Moment hierarchy for the spin-1/2 Heisenberg model on a modulated body-centred cubic lattice, J = (1, 0.5, 0.8, −1)

Spins 1/2 sit on an infinite body-centred cubic lattice with a periodic pattern of couplings. Its 3D cell has four sites (A, B1, B2, C), and B1(0,−1,0) is B1 shifted by (0,−1,0) cells. Each cell's 16 bonds form four symmetry classes:
class 1, J₁ = 1: A–B1, A–B1(0,−1,0), A–B2, A–B2(0,0,1) (making sheets)
class 2, J₂ = 0.5: A–B1(1,0,0), A–B1(1,−1,0), A–B2(1,0,0), A–B2(1,0,1) (making sheets)
class 3, J₃ = 0.8: B1–C(1,0,0), B1–C(1,0,1), B2–C(1,0,0), B2–C(1,−1,0) (making sheets)
class 4, J₄ = −1: B1–C, B1–C(0,0,1), B2–C, B2–C(0,−1,0) (making sheets)
H = Σ J Sᵢ·Sⱼ counts each bond once, with ħ = 1. Bound the ground-state energy per site, e.

Bounds and proved ranges are rounded outwards (lower ends down, upper ends up). Gaps and percentages come from the printed numbers.

Let c₁, c₂, c₃, c₄ be the means of ⟨S·S⟩ over each class. Then e = c₁ + 0.5 c₂ + 0.8 c₃ − c₄. Adding angular momenta shows −c₄ ≥ −1/4 on a bond, 4c₁ ≥ −3/2 on a four-arm star (A, B1, B2, B1(0,−1,0), B2(0,0,1)), 4c₃ ≥ −3/2 on a four-arm star (C, B1(−1,0,0), B2(−1,0,0), B1(−1,0,−1), B2(−1,1,0)) and 2c₁ + 2c₂ + 2c₃ ≥ −2 on a six-arm star (B1, A, A(−1,0,0), A(0,1,0), C(1,0,0), A(−1,1,0), C(1,0,1)). Multiplying by 1, 0.125, 0.075 and 0.25 and summing gives e ≥ −1.0500.

Any state bounds e from above. These repeat a unit along the given cell vectors, perhaps with commuting or disjoint gates on top, so that interval arithmetic can evaluate them on the infinite lattice.
optimized unit | repeated by | e ≤
eight unentangled spins | (2,0,0) (0,1,0) (0,0,1) | −0.6080
eight spins with 32 commuting gates exp(−iθSᶻSᶻ), one a bond, in local axes | (2,0,0) (0,1,0) (0,0,1) | −0.6969
one 16-site cluster | (2,0,0) (0,1,0) (0,0,2) | −0.6696
one 16-site cluster joined by four 4-site gates | (2,0,0) (0,1,0) (0,0,2) | −0.7063

The matrix ⟨P†Q⟩ over any list of operators is positive semidefinite in every state. A ground state averaged over symmetries keeps its energy, so entries can be equated under translations and 8 point operations, and many vanish or coincide by spin symmetries and time reversal. Optimizing over the remaining entries, or moments, is a semidefinite program, whose dual certificate is verified in interval arithmetic. Lists are centred on A, B1 and C, with 1 included, and reach is the sum of an operator's sites' distances from the centre, in bonds. For example, with A, B1, B1(1,0,0) as sites 0 to 2, the matrix's real part, summed over components, includes
P \ Q | S₀ | S₁ | S₂ | iS₀×S₁ | iS₀×S₂
S₀ | 3/4 | c₁ | c₂ | −c₁ | −c₂
S₁ | c₁ | 3/4 | ⟨S₁·S₂⟩ | c₁ | 0
S₂ | c₂ | ⟨S₁·S₂⟩ | 3/4 | 0 | c₂
iS₀×S₁ | −c₁ | c₁ | 0 | 3/8 − (1/2)c₁ | (1/2)⟨S₁·S₂⟩
iS₀×S₂ | −c₂ | 0 | c₂ | (1/2)⟨S₁·S₂⟩ | 3/8 − (1/2)c₂

rung | operators added (how many at each centre) | moments | e ≥ | relative gap to −0.7063 | uncertified c₁, c₂, c₃, c₄ | seconds
1 | Sᵢ to reach 1 (9+9+9) | 20 | −1.8241 | 158% | −0.65, −0.10, −0.59, 0.65 | <0.1
2 | Sᵢ to reach 2 (35+35+35) | 81 | −1.8241 | 158% | −0.65, −0.10, −0.59, 0.65 | <0.1
3 | Sᵢ·Sⱼ on bonds to reach 1 (8+8+8) | 81 | −0.9852 | 39% | −0.47, −0.30, −0.46, 0.003 | <0.1
4 | Sᵢ×Sⱼ on bonds to reach 1 (8+8+8) | 81 | −0.8250 | 17% | −0.34, −0.08, −0.31, 0.20 | <0.1
5 | rank-2 SᵢSⱼ on bonds to reach 1 (8+8+8) | 81 | −0.8250 | 17% | −0.34, −0.08, −0.31, 0.20 | <0.1
6 | products of spins two steps apart to reach 2 (162+162+162) | 1258 | −0.7882 | 12% | −0.33, −0.06, −0.31, 0.18 | 1
7 | three-spin products to reach 2 (112+112+112) | 1258 | −0.7879 | 12% | −0.33, −0.07, −0.31, 0.18 | 4
8 | Sᵢ·Sⱼ on bonds to reach 3 (64+64+64) | 2404 | −0.7863 | 11% | −0.33, −0.07, −0.30, 0.18 | 9
Rank 2 is the symmetric traceless part of the tensor product, and pairs two steps apart get all three products. Three-spin products live on connected triples, as Sᵢ(Sⱼ·Sₖ) and Sᵢ·(Sⱼ×Sₖ). The levels of a three-arm star require 2c₁ + c₃ ≥ −1.25, but rungs 1, 2 and 3 have −1.89, −1.89 and −1.40. Rung 4 has −0.99.

Starting from rung 7's −0.7879, each group of operators is either dropped or extended by one shell:
operators | e ≥ if dropped | next reach (how many) | moments | e ≥ if extended
Sᵢ | −0.7886 | not run | – | –
Sᵢ·Sⱼ on bonds | −0.7879 | 3 (64+64+64) | 2404 | −0.7863
Sᵢ×Sⱼ on bonds | −0.7879 | not run | – | –
rank-2 SᵢSⱼ on bonds | −0.7879 | not run | – | –
products of spins two steps apart | −0.8105 | not run | – | –
three-spin products | −0.7882 | not run | – | –
Dropping products of spins two steps apart costs most, 0.0226 or 28% of that rung's gap. Adding Sᵢ·Sⱼ on bonds gained 0.8389 at first, but none of that is lost by dropping them now.

Rung 8 raises the −1.0500 worked out above to −0.7863, with a separate certificate that isn't printed. So −0.7863 ≤ e ≤ −0.7063, which is 0.0983 to 0.1783 below the unentangled state's −0.6080. Diagonalizing 16 sites with periods (2,0,0) (0,1,1) (0,1,−1) gives an uncertified −0.7827. Minimizing and maximizing a mean under rung 7 and e ≤ −0.7063 bounds it too.
symmetry-averaged mean | rung 8, uncertified | best trial state | proved range
c₁ | −0.331 | −0.326 | −0.373 to −0.137
c₂ | −0.067 | 0.058 | −0.320 to 0.234
c₃ | −0.303 | −0.273 | not run
c₄ | 0.179 | 0.191 | −0.001 to 0.248
S·S on A–A(1,0,0) (2 steps) | 0.073 | not run | ≥ −0.369
S·S on A–C(1,0,0) (2 steps) | 0.126 | not run | −0.140 to 0.248
S·S on A–B1(−1,0,0) (3 steps) | 0.023 | not run | ≥ −0.333
S·S on A–B1(0,0,1) (3 steps) | −0.221 | not run | not run
S·S on A–A(2,0,0) (4 steps) | 0.132 | not run | not run

At other values of J₄, rung 7 and a state with commuting gates, its repeating unit and angles chosen afresh for each row, give these bounds, beside the rung's uncertified means:
J₄ | e ≥ | e ≤ | relative gap | c₁ | c₂ | c₃ | c₄ | S·S on A–A(1,0,0)
−1.75 | −0.9396 | −0.8555 | 9.8% | −0.33 | 0.01 | −0.29 | 0.22 | 0.03
−1.5 | −0.8861 | −0.8004 | 11% | −0.33 | −0.01 | −0.29 | 0.21 | 0.05
−1.25 | −0.8351 | −0.7472 | 12% | −0.33 | −0.04 | −0.30 | 0.20 | 0.06
−0.75 | −0.7472 | −0.6524 | 15% | −0.33 | −0.11 | −0.32 | 0.14 | 0.10
−0.5 | −0.7172 | −0.6221 | 15% | −0.33 | −0.15 | −0.33 | 0.09 | 0.12
0 | −0.7374 | −0.6847 | 7.7% | −0.33 | −0.24 | −0.35 | −0.18 | 0.22